A Delsarte–Yudin test of the axes through a cyclic code of length 12 and dimension 7 over GF(2) as a ground state of 1/(r² + 2) on ℝP¹¹

N = 64 undirected axes in ℝ¹² act as classical particles. Two at an angle θ have the distance r = sin θ. The energy E sums 1/(r² + 2) over all 2016 pairs, and E₀ is its minimum. The candidate is the axes through the sequences of length 12 over GF(2) that obey the linear recurrence with characteristic polynomial z⁷ + z⁶ + z + 1, with each symbol replaced by ±1 and the whole vector normalized.

Bounds are rounded outwards (lower ones down, upper ones up). Unlike other decimals, differences from a bound (also as percentages) use its printed value.

Words that differ in w places have the inner product 1 − (1/6)w. The code is linear, and listing it gives each word's partners as 6 at w = 2, 15 at w = 4, 84 at w = 6, 15 at w = 8, 6 at w = 10, 1 at w = 12. Opposite points share an axis, so the counts at ± each inner product are added and halved.

With t = cos²θ, a pair has f(t) = 1/(3 − t). The zonal polynomials of ℝP¹¹ are P₁ = (12t − 1)/11, P₂ = (224t² − 84t + 3)/143, P₃ = (384t³ − 288t² + 48t − 1)/143, P₄ = (12672t⁴ − 14784t³ + 5040t² − 504t + 7)/2431, … Decimals are calculated from unrounded values, and then rounded.
t | partners n | f | P₁ | P₂ | P₃ | P₄
0 | 42 | 1/3 | −1/11 | 3/143 | −1/143 | 7/2431
1/9 | 15 | 9/26 | 1/33 | −289/11583 | 317/34749 | −3737/1772199
4/9 | 6 | 9/23 | 13/33 | 73/1053 | −691/34749 | −127/12393
So E/N = ½ Σ n f = 12881/1196. The candidate's structure factors S_k = 1 + Σ n P_k are S₁ = 0, S₂ = 7424/3861, S₃ = 8384/11583, S₄ = 607168/590733, so it's a 1-design. Any configuration's S_k are sums of squares, and for h = Σ c_k P_k,
2E/N = 64c₀ − h(1) + Σ n (f − h) + Σ_(k≥1) c_k S_k.
A bound needs h ≤ f and c₁, c₂, … ≥ 0.

Interpolating f at its own 0, 1/9, 1/9, 4/9, 4/9 gives Newton coefficients 1/3, 3/26, 27/676, 243/15548, 2187/357604, and h = 0.3433333 + (116105/995072) P₁ + 0.03110889 P₂ + (49005/7042048) P₃ + (4131/3521024) P₄. It proves E₀/N ≥ 10.7370, and misses the candidate by (c₂S₂ + c₃S₃ + c₄S₄)/2 ≈ 0.033.

With S₁ = 0 the 63 partners have the mean t = 13/189, so Jensen's inequality suggests a tangent nearby. At t = 1/15, f = 15/44 and f′ = 225/1936, so the tangent is h = 2655/7744 + (75/704) P₁. The slack f − h = (225/1936)(t − 1/15)²/(3 − t) is nonnegative on [0, 1). Hence E₀/N ≥ (64c₀ − h(1))/2 = (64 × 2655/7744 − 435/968)/2, and
10.7463 ≤ E₀/N ≤ 10.7701.

These bounds differ by 0.0238, which is 53% of the 0.0449 saved over random positions. Of the slack, 15.3% comes from t = 0, 2.5% from t = 1/9 and 82.2% from t = 4/9. The candidate is not a ground state: numerical descent reaches a verified E/N ≤ 10.7471, which is below the candidate's E/N by 0.0230, or 97% of the gap. So 10.7463 ≤ E₀/N ≤ 10.7471.